Moment hierarchy for the spin-1/2 XYZ model on a 1/2-depleted body-centred cubic lattice, J = (0.5, 1, −0.4), η = 0.8, Δ = 0.4

Spins 1/2 with Pauli matrices X, Y, Z sit on an infinite body-centred cubic lattice with 1/2 of its sites removed. Its 3D cell has four sites (A1, A2, B1, B2), and A2(0,−1,0) is A2 shifted by (0,−1,0) cells. Each cell's six bonds form three symmetry classes:
class 1, J₁ = 0.5: A1–A2, A1–A2(0,−1,0), A1–A2(−1,−1,0) (making sheets)
class 2, J₂ = 1: A1–B1, A2–B2(0,0,−1) (making dimers)
class 3, J₃ = −0.4: B1–B2 (making dimers)
H = Σ J (XᵢXⱼ + η YᵢYⱼ + Δ ZᵢZⱼ) counts each bond once, with η = 0.8 and Δ = 0.4. Bound the ground-state energy per site, e.

Bounds and proved ranges are rounded outwards (lower ends down, upper ends up). Gaps and percentages come from the printed numbers.

Let x₁, x₂, x₃ be the means of ⟨XX⟩ over each class, y₁, y₂, y₃ those of ⟨YY⟩ over each class and z₁, z₂, z₃ those of ⟨ZZ⟩ over each class. Then e = 0.375 x₁ + 0.5 x₂ − 0.1 x₃ + 0.3 y₁ + 0.4 y₂ − 0.08 y₃ + 0.15 z₁ + 0.2 z₂ − 0.04 z₃. One bond splits into blocks with ZZ = −1 and 1, with levels −1.1, 0.7, 0.1, 0.3 in class 1; −2.2, 1.4, 0.2, 0.6 in class 2; −0.56, 0.88, −0.24, −0.08 in class 3. Term by term, e ≥ −(3/4) × 1.1 − (1/2) × 2.2 − (1/4) × 0.56 = −2.0650.

Any state bounds e from above. These repeat a unit along the given cell vectors, perhaps with commuting or disjoint gates on top, so that interval arithmetic can evaluate them on the infinite lattice.
optimized unit | repeated by | e ≤
eight unentangled spins | (1,0,0) (0,1,2) (0,1,0) | −0.975 + 10⁻⁶
eight spins with 12 commuting gates exp(−iθSᶻSᶻ), one a bond, in local axes | (1,0,0) (0,1,2) (0,1,0) | −1.1859
one 16-site cluster | (1,2,0) (1,0,0) (0,1,2) | −1.1836
one 16-site cluster joined by two 4-site and two 2-site gates | (1,2,0) (1,0,0) (0,1,2) | −1.1962

The matrix ⟨P†Q⟩ over any list of operators is positive semidefinite in every state. A ground state averaged over symmetries keeps its energy, so entries can be equated under translations and 12 point operations, and many vanish or coincide by spin symmetries and time reversal. Optimizing over the remaining entries, or moments, is a semidefinite program, whose dual certificate is verified in interval arithmetic. Lists are centred on A1 and B1, with 1 included, and reach is the sum of an operator's sites' distances from the centre, in bonds. For example, with A1, A2, B1, A2(0,−1,0) as sites 0 to 3, the matrix's real part includes
P \ Q | X₀ | X₁ | X₂ | iZ₀Y₂ | iZ₀Y₃
X₀ | 1 | x₁ | x₂ | y₂ | y₁
X₁ | x₁ | 1 | ⟨X₁X₂⟩ | 0 | 0
X₂ | x₂ | ⟨X₁X₂⟩ | 1 | −z₂ | 0
iZ₀Y₂ | y₂ | 0 | −z₂ | 1 | ⟨Y₂Y₃⟩
iZ₀Y₃ | y₁ | 0 | 0 | ⟨Y₂Y₃⟩ | 1

rung | operators added (how many at each centre) | moments | e ≥ | relative gap to −1.1962 | seconds
1 | X, Y, Z to reach 1 (15+9); H's own bond strings to reach 1 (12+6) | 18 | −1.3400 | 12% | <0.1
2 | X, Y, Z to reach 3 (102+57); H's own bond strings to reach 3 (42+18) | 273 | −1.3400 | 12% | <0.1
3 | other Pauli strings on bonds to reach 3 (84+36) | 429 | −1.2338 | 3.1% | 0.2
4 | products of spins two steps apart to reach 2 (144+45) | 999 | −1.2287 | 2.7% | 0.7
5 | three-spin products to reach 2 (162+27) | 1197 | −1.2271 | 2.6% | 1
6 | X, Y, Z to reach 4 (201+138); other Pauli strings on bonds to reach 5 (216+108); three-spin products to reach 3 (432+135) | 4119 | −1.2176 | 1.8% | 22
Three-spin products live on connected triples.

Starting from rung 5's −1.2271, each group of operators is either dropped or extended by one shell, and the extensions' gains were used to choose rung 6:
operators | e ≥ if dropped | next reach (how many) | moments | e ≥ if extended
X, Y, Z | −1.2540 | 4 (201+138) | 2259 | −1.2221
H's own bond strings | −1.2273 | 5 (108+54) | 1893 | −1.2268
other Pauli strings on bonds | −1.2510 | 5 (216+108) | 2109 | −1.2214
products of spins two steps apart | −1.2303 | not run | – | –
three-spin products | −1.2287 | 3 (432+135) | 1752 | −1.2250
Dropping X, Y, Z costs most, 0.0269 or 87% of that rung's gap. Of the extensions that were run, that of other Pauli strings on bonds gains most, 0.0057 or 18% of that rung's gap.

Rung 6 raises the −2.0650 found by hand to −1.2176, with a separate certificate that isn't printed. So −1.2176 ≤ e ≤ −1.1962, which is 0.2212 to 0.2426 below the unentangled state's −0.975. Diagonalizing 16 sites with periods (2,2,0) (1,−1,0) (0,1,1) gives an uncertified −1.1513, which the upper bound rules out for the infinite lattice. Minimizing and maximizing a mean under rung 5 and e ≤ −1.1962 bounds it too.
symmetry-averaged mean | rung 6, uncertified | best trial state | proved range
x₁ | −0.517 | −0.582 | −0.784 to −0.166
x₂ | −0.952 | −0.970 | ≤ −0.765
x₃ | 0.544 | 0.601 | not run
y₁ | −0.163 | −0.122 | not run
y₂ | −0.707 | −0.630 | not run
y₃ | 0.145 | 0.069 | not run
z₁ | −0.110 | −0.107 | not run
z₂ | −0.680 | −0.622 | not run
z₃ | −0.058 | −0.042 | −0.377 to 0.290
XX on A1–B2(0,0,−1) (2 steps) | 0.512 | not run | 0.137 to 0.786
XX on A1–A1(1,0,0) (2 steps) | 0.447 | not run | −0.011 to 0.766
XX on A1–A2(1,0,0) (3 steps) | −0.439 | not run | −0.778 to 0.156
XX on A1–B1(1,0,0) (3 steps) | −0.461 | not run | not run
XX on A1–B2(1,0,−1) (4 steps) | 0.454 | not run | not run

At other values of Δ, rung 5 and a state with commuting gates, its repeating unit and angles chosen afresh for each row, give these bounds, beside some of the rung's uncertified means:
Δ | e ≥ | e ≤ | relative gap | z₁ | z₂ | z₃ | XX on A1–B2(0,0,−1)
−0.2 | −1.0528 | −1.0382 | 1.4% | −0.08 | −0.36 | −0.19 | 0.82
0 | −1.0980 | −1.0761 | 2.0% | −0.10 | −0.48 | −0.15 | 0.73
0.2 | −1.1564 | −1.1257 | 2.7% | −0.11 | −0.59 | −0.11 | 0.62
0.6 | −1.3092 | −1.2554 | 4.3% | −0.13 | −0.78 | −0.01 | 0.38
0.8 | −1.4029 | −1.3329 | 5.3% | −0.16 | −0.86 | 0.09 | 0.28
1.2 | −1.6268 | −1.5519 | 4.8% | −0.34 | −0.94 | 0.35 | 0.14